Bottom of the lowest band, from local energies, in a base-centred orthorhombic lattice with space group Ccc2

A particle in the infinite continuum has H = −∇² + V, where

V = 1.5 C₁ − 2.5 C₂ + 0.6 C₃
C₁ = cos x cos y
C₂ = sin x sin y cos z
C₃ = sin 2z

The coordinates are the phases bᵢ·r of the conventional cell's reciprocal basis, so ∇² = ∂x² + 1.5∂y² + 2∂z², with energies in units of ħ²b₁²/2m. Reciprocal vectors G = (h, j, l) have integer entries with h + j even, and |G|² = h² + 1.5j² + 2l². Bound the least energy E₀, which is measured from V's mean.

Bounds are rounded outwards (lower ones down, upper ones up). Percentages come from the printed numbers.

Term by term V ≥ −(1.5×1 + 2.5×1 + 0.6×1) = −4.6, and subdividing the cell proves V ≥ v = −2.74. To improve on E₀ ≥ −2.74, write H = (∇ + ∇S)†·(∇ + ∇S) + ε, with S real and periodic. Here ε = V + ∇²S − |∇S|² is the local energy of exp(−S). The first term is nonnegative and annihilates exp(−S), so min ε ≤ E₀ ≤ max ε (Barta).

Build S from C₁, C₂ and C₃. Each symmetrized wave C below has −∇²C = tC, so its coefficient in ∇Cᵢ·∇Cⱼ is that in CᵢCⱼ times (tᵢ + tⱼ − t)/2.

wave | t | size at most
C₁ | 2.5 | 1
C₂ | 4.5 | 1
C₃ | 8 | 1
C₄ = cos 2x | 4 | 1
C₅ = sin x sin y sin z | 4.5 | 1
C₆ = cos 2y | 6 | 1
C₇ = cos 2z | 8 | 1
C₈ = cos 2x cos 2y | 10 | 1
C₉ = cos x cos y sin 2z | 10.5 | 1
C₁₀ = sin 2x sin 2y cos z | 12 | 1
C₁₁ = cos 2x cos 2z | 12 | 1
C₁₂ = cos 2y cos 2z | 14 | 1
C₁₃ = cos 2x cos 2y cos 2z | 18 | 1
C₁₄ = sin x sin y sin 3z | 20.5 | 1
C₁₅ = cos 4z | 32 | 1

C₁² = 1/4 + (1/4) C₄ + (1/4) C₆ + (1/4) C₈, so |∇C₁|² = 5/8 + (1/8) C₄ − (1/8) C₆ − (5/8) C₈
C₁C₂ = (1/4) C₁₀, so ∇C₁·∇C₂ = −(5/8) C₁₀
C₁C₃ = C₉, so ∇C₁·∇C₃ = 0
C₂² = 1/8 − (1/8) C₄ − (1/8) C₆ + (1/8) C₇ + (1/8) C₈ − (1/8) C₁₁ − (1/8) C₁₂ + (1/8) C₁₃, so |∇C₂|² = 9/16 − (5/16) C₄ − (3/16) C₆ + (1/16) C₇ − (1/16) C₈ + (3/16) C₁₁ + (5/16) C₁₂ − (9/16) C₁₃
C₂C₃ = (1/2) C₅ + (1/2) C₁₄, so ∇C₂·∇C₃ = 2 C₅ − 2 C₁₄
C₃² = 1/2 − (1/2) C₁₅, so |∇C₃|² = 4 + 4 C₁₅

For S = s₁C₁ + s₂C₂ + s₃C₃, ε has mean −0.625 s₁² − 0.5625 s₂² − 4 s₃², and its terms include C₁ times 1.5 − 2.5 s₁, C₂ times −2.5 − 4.5 s₂ and C₃ times 0.6 − 8 s₃.

The coefficients 0.6, −5/9 and 0.075 would make ∇²S cancel V. Tuned for a term-by-term estimate, S = 0.6 C₁ − 0.55 C₂ + 0.075 C₃ gives
ε = −0.41765625 − 0.025 C₂ + 0.04953125 C₄ + 0.165 C₅ + 0.10171875 C₆ − 0.01890625 C₇ + 0.24390625 C₈ − 0.4125 C₁₀ − 0.05671875 C₁₁ − 0.09453125 C₁₂ + 0.17015625 C₁₃ − 0.165 C₁₄ − 0.0225 C₁₅.
The waves add up to at most 1.5255 in size, so E₀ ≥ −1.944.

Tuned for the true minimum, S = 0.35 C₁ − 0.42 C₂ + 0.077 C₃ gives
ε = −0.1995035 + 0.625 C₁ − 0.61 C₂ − 0.016 C₃ + 0.0398125 C₄ + 0.12936 C₅ + 0.0483875 C₆ − 0.011025 C₇ + 0.0875875 C₈ − 0.18375 C₁₀ − 0.033075 C₁₁ − 0.055125 C₁₂ + 0.099225 C₁₃ − 0.12936 C₁₄ − 0.023716 C₁₅.
At (0, π, 0), ε ≈ −0.672, and subdivision proves −0.732 ≤ ε ≤ 0.65 everywhere.

Since min ε is concave in S, it can be maximized numerically, and then proved by subdivision. The listed waves join S in order of their terms' sizes in the last ε above. The shortfall is measured from the upper end of −0.3890 ≤ E₀ ≤ −0.3889, which Ritz's method and a Schur complement give in 473 fully symmetric functions (the ground state is positive, so it has that symmetry).

waves in S | rounded coefficients of C₁, C₂, C₃ | E₀ ≥ | relative shortfall | time
C₁, C₂ and C₃ | 0.35, −0.42, 0.076 | −0.729 | 87% | 0.1 s
+ C₅, C₁₀ | 0.42, −0.45, 0.068 | −0.638 | 64% | 0.3 s
+ C₈, C₁₃, C₁₄ | 0.48, −0.49, 0.073 | −0.507 | 30% | 0.6 s
+ C₄, C₆, C₇, C₉, C₁₁, C₁₂, C₁₅ | 0.52, −0.52, 0.075 | −0.439 | 13% | 0.6 s
+ 15 more from the previous row's ε | 0.53, −0.53, 0.074 | −0.425 | 9.3% | 0.8 s

Second-order perturbation theory gives −1.5²×(1/4)/2.5 − 2.5²×(1/8)/4.5 − 0.6²×(1/2)/8 ≈ −0.4211, which is provably too low, by about 8.3% of |E₀|.

Scale V by λ, and compare the first row's bound and relative shortfall with those of the Schur complement on the 8 functions of least t, which lowers λV among the rest to a floor proved afresh for each λ. Barta's bounds use the unrounded coefficients.

λ | E₀ at most | floor of λV | rounded coefficients in S | Barta | Schur
0.25 | −0.0261690 | −0.684 | 0.13, −0.13, 0.020 | −0.0592 (126%) | −0.0261721 (0.012%)
1 | −0.3889 | −2.74 | 0.35, −0.42, 0.076 | −0.729 (87%) | −0.3917 (0.72%)
4 | −4.03 | −11 | 0.66, −1.0, 0.21 | −5.74 (42%) | −5.05 (25%)
16 | −27.8 | −43.8 | 0.84, −2.3, 0.50 | −32.0 (15%) | −42.1 (51%)

Barta's bound is the higher only at λ = 16.